A lower bound worked in full for GeCl₂ with Ge–Cl1 at 2.6 Å, (4e, 4o)

The model geometry is C2v, with these bond lengths in Å: each Ge–Cl 2.19. Angle: Cl1–Ge–Cl2 100°. From there Ge–Cl1 is set to 2.6 Å, the pieces moving rigidly. H is the Coulomb Hamiltonian of 4 electrons in the 4 natural orbitals of a ¹A′ CASSCF/cc-pVDZ solution, with 31 inner orbitals (23 a′, 8 a″) kept full.

Orbitals (Cs labels; main atomic weights):
1 (a′): σ(Ge–Cl1); Cl1 3p 63%, Ge 4s 22%
2 (a′): σ*(Ge–Cl1); Ge 4s 61%, Ge 4p 23%
3 (a″): Ge 4pπ
4 (a′): σ*(Ge–Cl1); Ge 4p 64%, Cl1 3p 21%

With E_pq = Σ_σ a†_pσ a_qσ, and leaving out the constant energy of the nuclei and inner orbitals, H = Σ h_pq E_pq + ½ Σ (pq|rs)(E_pq E_rs − δ_qr E_ps). The integrals below, rounded to whole millihartrees (mEh), define this finite model, whose lower bounds say nothing about the continuum. Those not related to them by permutation symmetry are zero.
h₁₁ = −1459, h₂₂ = −1356, h₃₃ = −1118, h₄₄ = −1093, h₁₂ = −83, h₁₄ = 57, h₂₄ = 54
(11|11) = 420, (22|22) = 382, (33|33) = 433, (44|44) = 378, (11|22) = 280, (11|33) = 265, (11|44) = 376, (22|33) = 383, (22|44) = 318, (33|44) = 309
(12|12) = 55, (13|13) = 20, (14|14) = 89, (23|23) = 86, (24|24) = 63, (34|34) = 16
(11|12) = −44, (11|14) = 17, (11|24) = −71, (12|14) = −53, (12|22) = 49, (12|24) = 37, (12|33) = 70, (12|44) = −8, (13|23) = 36, (13|34) = −4, (14|22) = −24, (14|24) = −20, (14|33) = −54, (14|44) = −10, (22|24) = 39, (23|34) = 9, (24|33) = 39, (24|44) = −33

Enclose its lowest singlet energy E by a trial state and a certificate short enough to check.

Energy bounds are rounded outwards (lower ones down, upper ones up), and floors on eigenvalues and the certificate's constant are rounded down. Gaps come from the printed energies.

The determinant Φ with occupations |2200⟩ has E₀ = 2h₁₁ + 2h₂₂ + (11|11) + (22|22) + 4(11|22) − 2(12|12) = −3818. These orthogonal functions have its spin:
E₃₂²Φ/2, with coupling to Φ (23|23) = 86, lies −2h₂₂ + 2h₃₃ − (22|22) + (33|33) − 4(11|22) + 4(11|33) + 2(12|12) − 2(13|13) = 537 above it
E₄₁²Φ/2, with coupling to Φ (14|14) = 89, lies −2h₁₁ + 2h₄₄ − (11|11) + (44|44) − 4(11|22) + 4(22|44) + 2(12|12) − 2(24|24) = 826 above it
E₄₂²Φ/2, with coupling to Φ (24|24) = 63
E₃₁E₃₂Φ, with squared norm 2 and coupling to Φ 2(13|23) = 72
E₄₁E₄₂Φ, with squared norm 2 and coupling to Φ 2(14|24) = −40
On Φ and these, H − E₀ has the lower triangle [0; 86, 537; 89, 0, 826; 63, 16, 55, 838; 72, 46, 0, 0, 1450; −40, 0, 60, 246, 32, 1532]. The coefficients 1, −0.15, −0.1, −0.08, −0.04, 0.04 give E ≤ −3818 − 32.5039/1.0453 ≤ −3849.09. Full CI, which is numerically exact, gives E ≤ −3850.047, so the correlation energy E₀ − E is 32.047 mEh.

On 4 electrons, H is a sum over pairs of K = (h + h′)/3 + v, where h and h′ act on the pair's two electrons and v is their repulsion. A singlet has on average 3 singlet and 3 triplet pairs. Each costs at least K's lowest eigenvalue for its spin (the D condition). The normalized pair 11 has 2×(−1459)/3 + 420 = −552.7, and 12 has (−1459 − 1356)/3 + 280 ± 55. Here are K's blocks, as rounded lower triangles, each with a floor on its eigenvalues that was proved by exact elimination.
Singlet 11, 12, 14, 22, 24, 33, 44: [−552.7; −101.4, −603.3; 50.9, −106.0, −385.7; 55.0, 30.2, 52.3, −522.0; −75.0, 32.0, −55.7, 80.6, −435.3; 20.0, 50.9, −5.7, 86.0, 12.7, −312.3; 89.0, −28.3, 12.7, 63.0, −21.2, 16.0, −350.7] ≥ −727.5
Singlet 13, 23, 34: [−574.0; 78.3, −355.7; −39.0, 66.0, −412.0] ≥ −616.1
Triplet 12, 14, 24: [−713.3; 0, −563.7; 42.0, −15.7, −561.3] ≥ −724.3
Triplet 13, 23, 34: [−614.0; 6.3, −527.7; 31.0, −48.0, −444.0] ≥ −622.1
So E ≥ −3×727.5 − 3×724.3 = −4355.4, a gap of 1577% of the correlation energy.

Holes give the Q condition. The full shell has the Fock elements F₁₁ = −1459 + 420 + 2×280 − 55 + 2×265 − 20 + 2×376 − 89 = 639, F₂₂ = −1356 + 382 + 2×280 − 55 + 2×383 − 86 + 2×318 − 63 = 784, F₃₃ = −1118 + 433 + 2×265 − 20 + 2×383 − 86 + 2×309 − 16 = 1107, F₄₄ = −1093 + 378 + 2×376 − 89 + 2×318 − 63 + 2×309 − 16 = 1123, F₁₂ = 30, F₁₄ = −125 and F₂₄ = 40, and the energy tr(h + F) = −1373. Its 4 holes have −F for h and the same repulsion, and form 3 singlet and 3 triplet pairs.
Singlet 11, 12, 14, 22, 24, 33, 44: [−6.0; −76.4, −139.3; 83.0, −137.3, −122.3; 55.0, 55.2, 52.3, −140.7; −75.0, 54.7, −38.0, 36.3, −254.7; 20.0, 50.9, −5.7, 86.0, 12.7, −305.0; 89.0, −28.3, 44.8, 63.0, −65.5, 16.0, −370.7] ≥ −422.9
Singlet 13, 23, 34: [−297.0; 96.0, −161.3; −16.3, 34.7, −418.3] ≥ −431.1
Triplet 12, 14, 24: [−249.3; −31.3, −300.3; 19.3, 2.0, −380.7] ≥ −384.1
Triplet 13, 23, 34: [−337.0; 24.0, −333.3; 8.3, −16.7, −450.3] ≥ −453.9
So E ≥ −1373 − 3×431.1 − 3×453.9 = −4028.0, a gap of 555%.

Subtracting squares first does better. Let γ_pq = ⟨E_pq⟩ and Γ_pq,rs = Σ_στ ⟨a†_pσ a†_qτ a_sτ a_rσ⟩ = Γ_qp,sr = Γ_rs,pq in a real state, so that ⟨H⟩ = Σ h_pq γ_pq + ½ Σ (pr|qs) Γ_pq,rs. ‖B‖² is ⟨B†B⟩ summed over any spin components, P†_pq = a†_p↑a†_q↓ + a†_q↑a†_p↓ (one term if p = q), and σ_pq = a†_p σ a_q with Pauli's matrices.
s₁ = ‖P†₂₂ + 0.85P†₁₁ + 0.22P†₃₃ + 0.22P†₄₄‖² = 1.8193 − 0.7225γ₁₁ − γ₂₂ − 0.0484γ₃₃ − 0.0484γ₄₄ + 0.36125Γ₁₁,₁₁ + 0.5Γ₂₂,₂₂ + 0.0242Γ₃₃,₃₃ + 0.0242Γ₄₄,₄₄ + 0.85Γ₁₁,₂₂ + 0.187Γ₁₁,₃₃ + 0.187Γ₁₁,₄₄ + 0.22Γ₂₂,₃₃ + 0.22Γ₂₂,₄₄ + 0.0484Γ₃₃,₄₄
s₂ = ‖P†₁₁ − 0.73P†₁₂ − 0.64P†₂₄ + 0.17P†₄₄‖² = 2.9139 − 1.5329γ₁₁ − 0.9425γ₂₂ − 0.4385γ₄₄ + 1.46γ₁₂ − 0.9344γ₁₄ + 0.2176γ₂₄ + 0.5Γ₁₁,₁₁ + 0.5329Γ₁₂,₁₂ + 0.5329Γ₁₂,₂₁ + 0.4096Γ₂₄,₂₄ + 0.4096Γ₂₄,₄₂ + 0.01445Γ₄₄,₄₄ − 1.46Γ₁₁,₁₂ − 1.28Γ₁₁,₂₄ + 0.17Γ₁₁,₄₄ + 0.9344Γ₁₂,₂₄ + 0.9344Γ₁₂,₄₂ − 0.2482Γ₁₂,₄₄ − 0.2176Γ₂₄,₄₄
s₃ = ‖P†₁₁ + 0.43P†₁₄ + 0.14P†₄₄‖² = 1.3894 − 1.1849γ₁₁ − 0.2045γ₄₄ − 0.9804γ₁₄ + 0.5Γ₁₁,₁₁ + 0.1849Γ₁₄,₁₄ + 0.1849Γ₁₄,₄₁ + 0.0098Γ₄₄,₄₄ + 0.86Γ₁₁,₁₄ + 0.14Γ₁₁,₄₄ + 0.1204Γ₁₄,₄₄
s₄ = ‖P†₂₂ + 0.63P†₁₂ + 0.26P†₃₃‖² = 1.8614 − 0.3969γ₁₁ − 1.3969γ₂₂ − 0.0676γ₃₃ − 1.26γ₁₂ + 0.3969Γ₁₂,₁₂ + 0.3969Γ₁₂,₂₁ + 0.5Γ₂₂,₂₂ + 0.0338Γ₃₃,₃₃ + 1.26Γ₁₂,₂₂ + 0.3276Γ₁₂,₃₃ + 0.26Γ₂₂,₃₃
s₅ = ‖P†₂₃ + 0.8P†₁₃‖² = 3.28 − 0.64γ₁₁ − γ₂₂ − 1.64γ₃₃ − 1.6γ₁₂ + 0.64Γ₁₃,₁₃ + 0.64Γ₁₃,₃₁ + Γ₂₃,₂₃ + Γ₂₃,₃₂ + 1.6Γ₁₃,₂₃ + 1.6Γ₁₃,₃₂
s₆ = ‖P†₁₄ − 0.75P†₁₂ + 0.49P†₂₂ + 0.09P†₄₄‖² = 3.3732 − 1.5625γ₁₁ − 0.8026γ₂₂ − 1.0081γ₄₄ + 0.735γ₁₂ − 0.18γ₁₄ + 1.5γ₂₄ + 0.5625Γ₁₂,₁₂ + 0.5625Γ₁₂,₂₁ + Γ₁₄,₁₄ + Γ₁₄,₄₁ + 0.12005Γ₂₂,₂₂ + 0.00405Γ₄₄,₄₄ − 1.5Γ₁₂,₁₄ − 0.735Γ₁₂,₂₂ − 1.5Γ₁₂,₄₁ − 0.135Γ₁₂,₄₄ + 0.98Γ₁₄,₂₂ + 0.18Γ₁₄,₄₄ + 0.0441Γ₂₂,₄₄
s₇ = ‖E₂₄ + 0.57E₂₂ − 0.55E₁₁ + 0.12E₄₂‖² = 0.3025γ₁₁ + 0.3393γ₂₂ + γ₄₄ + 1.14γ₂₄ + 0.3025Γ₁₁,₁₁ − 0.627Γ₁₂,₁₂ + 0.3249Γ₂₂,₂₂ + 1.0144Γ₂₄,₄₂ − 1.232Γ₁₂,₁₄ + 1.2768Γ₂₂,₂₄ + 0.24Γ₂₂,₄₄
s₈ = ‖σ₁₁ + 0.93σ₂₂‖² = 3γ₁₁ + 2.5947γ₂₂ − 3Γ₁₁,₁₁ − 1.86Γ₁₂,₁₂ − 3.72Γ₁₂,₂₁ − 2.5947Γ₂₂,₂₂
s₉ = ‖σ₄₄ + 0.4σ₁₂ + 0.23σ₂₂‖² = 0.6387γ₂₂ + 3γ₄₄ − 0.32Γ₁₂,₁₂ − 0.16Γ₁₂,₂₁ − 0.1587Γ₂₂,₂₂ − 0.46Γ₂₄,₂₄ − 0.92Γ₂₄,₄₂ − 3Γ₄₄,₄₄ − 0.552Γ₁₂,₂₂ − 0.8Γ₁₄,₂₄ − 1.6Γ₁₄,₄₂
s₁₀ = ‖σ₁₂ + 0.8σ₂₂ − 0.58σ₄₄‖² = 4.92γ₂₂ + 1.0092γ₄₄ − 2Γ₁₂,₁₂ − Γ₁₂,₂₁ − 1.92Γ₂₂,₂₂ + 0.928Γ₂₄,₂₄ + 1.856Γ₂₄,₄₂ − 1.0092Γ₄₄,₄₄ − 4.8Γ₁₂,₂₂ + 1.16Γ₁₄,₂₄ + 2.32Γ₁₄,₄₂

In ⟨H⟩ − 57s₁ − 76s₂ − 171s₃ − 150s₄ − 42.8s₅ − 69s₆ − 47s₇ − 17.5s₈ − 38.2s₉ − 9.5s₁₀, these coefficients change:
constant: −1.8193×57 − 2.9139×76 − 1.3894×171 − 1.8614×150 − 3.28×42.8 − 3.3732×69 ≥ −1215.09
γ₁₁: −1459 + 0.7225×57 + 1.5329×76 + 1.1849×171 + 0.3969×150 + 0.64×42.8 + 1.5625×69 − 0.3025×47 − 3×17.5 ≈ −970.68
γ₂₂: −1356 + 57 + 0.9425×76 + 1.3969×150 + 42.8 + 0.8026×69 − 0.3393×47 − 2.5947×17.5 − 0.6387×38.2 − 4.92×9.5 ≈ −1052.15
γ₃₃: −1118 + 0.0484×57 + 0.0676×150 + 1.64×42.8 ≈ −1034.91
γ₄₄: −1093 + 0.0484×57 + 0.4385×76 + 0.2045×171 + 1.0081×69 − 47 − 3×38.2 − 1.0092×9.5 ≈ −1123.57
γ₁₂: −166 − 1.46×76 + 1.26×150 + 1.6×42.8 − 0.735×69 ≈ −70.2
γ₁₄: 114 + 0.9344×76 + 0.9804×171 + 0.18×69 ≈ 365.08
γ₂₄: 108 − 0.2176×76 − 1.5×69 − 1.14×47 ≈ −65.62
Γ₁₁,₁₁: 210 − 0.36125×57 − 0.5×76 − 0.5×171 − 0.3025×47 + 3×17.5 ≈ 104.19
Γ₁₂,₁₂: 280 − 0.5329×76 − 0.3969×150 − 0.5625×69 + 0.627×47 + 1.86×17.5 + 0.32×38.2 + 2×9.5 ≈ 234.4
Γ₁₂,₂₁: 55 − 0.5329×76 − 0.3969×150 − 0.5625×69 + 3.72×17.5 + 0.16×38.2 + 9.5 ≈ −3.14
Γ₁₃,₁₃: 265 − 0.64×42.8 ≈ 237.61
Γ₁₃,₃₁: 20 − 0.64×42.8 ≈ −7.39
Γ₁₄,₁₄: 376 − 0.1849×171 − 69 ≈ 275.38
Γ₁₄,₄₁: 89 − 0.1849×171 − 69 ≈ −11.62
Γ₂₂,₂₂: 191 − 0.5×57 − 0.5×150 − 0.12005×69 − 0.3249×47 + 2.5947×17.5 + 0.1587×38.2 + 1.92×9.5 ≈ 133.66
Γ₂₃,₂₃: 383 − 42.8 = 340.2
Γ₂₃,₃₂: 86 − 42.8 = 43.2
Γ₂₄,₂₄: 318 − 0.4096×76 + 0.46×38.2 − 0.928×9.5 ≈ 295.63
Γ₂₄,₄₂: 63 − 0.4096×76 − 1.0144×47 + 0.92×38.2 − 1.856×9.5 ≈ 1.71
Γ₃₃,₃₃: 216.5 − 0.0242×57 − 0.0338×150 ≈ 210.05
Γ₄₄,₄₄: 189 − 0.0242×57 − 0.01445×76 − 0.0098×171 − 0.00405×69 + 3×38.2 + 1.0092×9.5 ≈ 308.75
Γ₁₁,₁₂: −88 + 1.46×76 = 22.96
Γ₁₁,₁₄: 34 − 0.86×171 = −113.06
Γ₁₁,₂₂: 55 − 0.85×57 = 6.55
Γ₁₁,₂₄: −106 + 1.28×76 = −8.72
Γ₁₁,₃₃: 20 − 0.187×57 ≈ 9.34
Γ₁₁,₄₄: 89 − 0.187×57 − 0.17×76 − 0.14×171 ≈ 41.48
Γ₁₂,₁₄: −142 + 1.5×69 + 1.232×47 ≈ 19.4
Γ₁₂,₂₂: 98 − 1.26×150 + 0.735×69 + 0.552×38.2 + 4.8×9.5 ≈ 26.4
Γ₁₂,₂₄: 74 − 0.9344×76 ≈ 2.99
Γ₁₂,₃₃: 72 − 0.3276×150 = 22.86
Γ₁₂,₄₁: −106 + 1.5×69 = −2.5
Γ₁₂,₄₂: −48 − 0.9344×76 ≈ −119.01
Γ₁₂,₄₄: −40 + 0.2482×76 + 0.135×69 ≈ −11.82
Γ₁₃,₂₃: 140 − 1.6×42.8 = 71.52
Γ₁₃,₃₂: 72 − 1.6×42.8 = 3.52
Γ₁₄,₂₂: 74 − 0.98×69 = 6.38
Γ₁₄,₂₄: −16 + 0.8×38.2 − 1.16×9.5 = 3.54
Γ₁₄,₄₂: −40 + 1.6×38.2 − 2.32×9.5 = −0.92
Γ₁₄,₄₄: −20 − 0.1204×171 − 0.18×69 ≈ −53.01
Γ₂₂,₂₄: 78 − 1.2768×47 ≈ 17.99
Γ₂₂,₃₃: 86 − 0.22×57 − 0.26×150 = 34.46
Γ₂₂,₄₄: 63 − 0.22×57 − 0.0441×69 − 0.24×47 ≈ 36.14
Γ₂₄,₄₄: −66 + 0.2176×76 ≈ −49.46
Γ₃₃,₄₄: 16 − 0.0484×57 ≈ 13.24
Sharing each, unrounded, among its equal moments gives new integrals, and a new K.
Singlet 11, 12, 14, 22, 24, 33, 44: [−438.74; −0.31, −443.02; 6.11, −2.48, −434.32; 6.55, 2.12, 4.51, −434.12; −6.17, 2.83, −10.39, −2.75, −427.91; 9.34, 16.16, −5.66, 34.46, 12.73, −269.84; 41.48, −8.36, 48.57, 36.14, −50.44, 13.24, −131.54] ≥ −444.94
Singlet 13, 23, 34: [−438.31; 25.82, −312.29; 2.85, 37.06, −394.49] ≥ −443.89
Triplet 12, 14, 24: [−436.74; 0.02, −411.08; 0.15, −9.47, −431.32] ≥ −436.76
Triplet 13, 23, 34: [−423.53; 22.30, −398.69; −10.85, −19.06, −426.49] ≥ −436.75
So E ≥ −1215.09 − 3×444.94 − 3×436.76 = −3860.19, a gap of 32%, and with the short trial state −3860.19 ≤ E ≤ −3849.09.

What each square buys, with the weights optimized afresh each time:
square | E ≥ with those up to it | E ≥ with all but it
s₁ | −4224 | −3950.4
s₂ | −4124 | −3951.9
s₃ | −4072 | −3985.8
s₄ | −4033.1 | −3987.2
s₅ | −3986.3 | −3901.0
s₆ | −3940.0 | −3962.6
s₇ | −3917.2 | −3933.5
s₈ | −3891.1 | −3915.5
s₉ | −3873.3 | −3883.3
s₁₀ | −3859.2 | −3873.3

A semidefinite program over all squares of aa, a†a† and a†a (DQG) certifies −3850.696 (a gap of 2.0%, in 0.07 s). Adding T1 and T2′, the sums of two squares of cubic operators whose three-electron terms cancel, gives −3850.048 (exact but for rounding).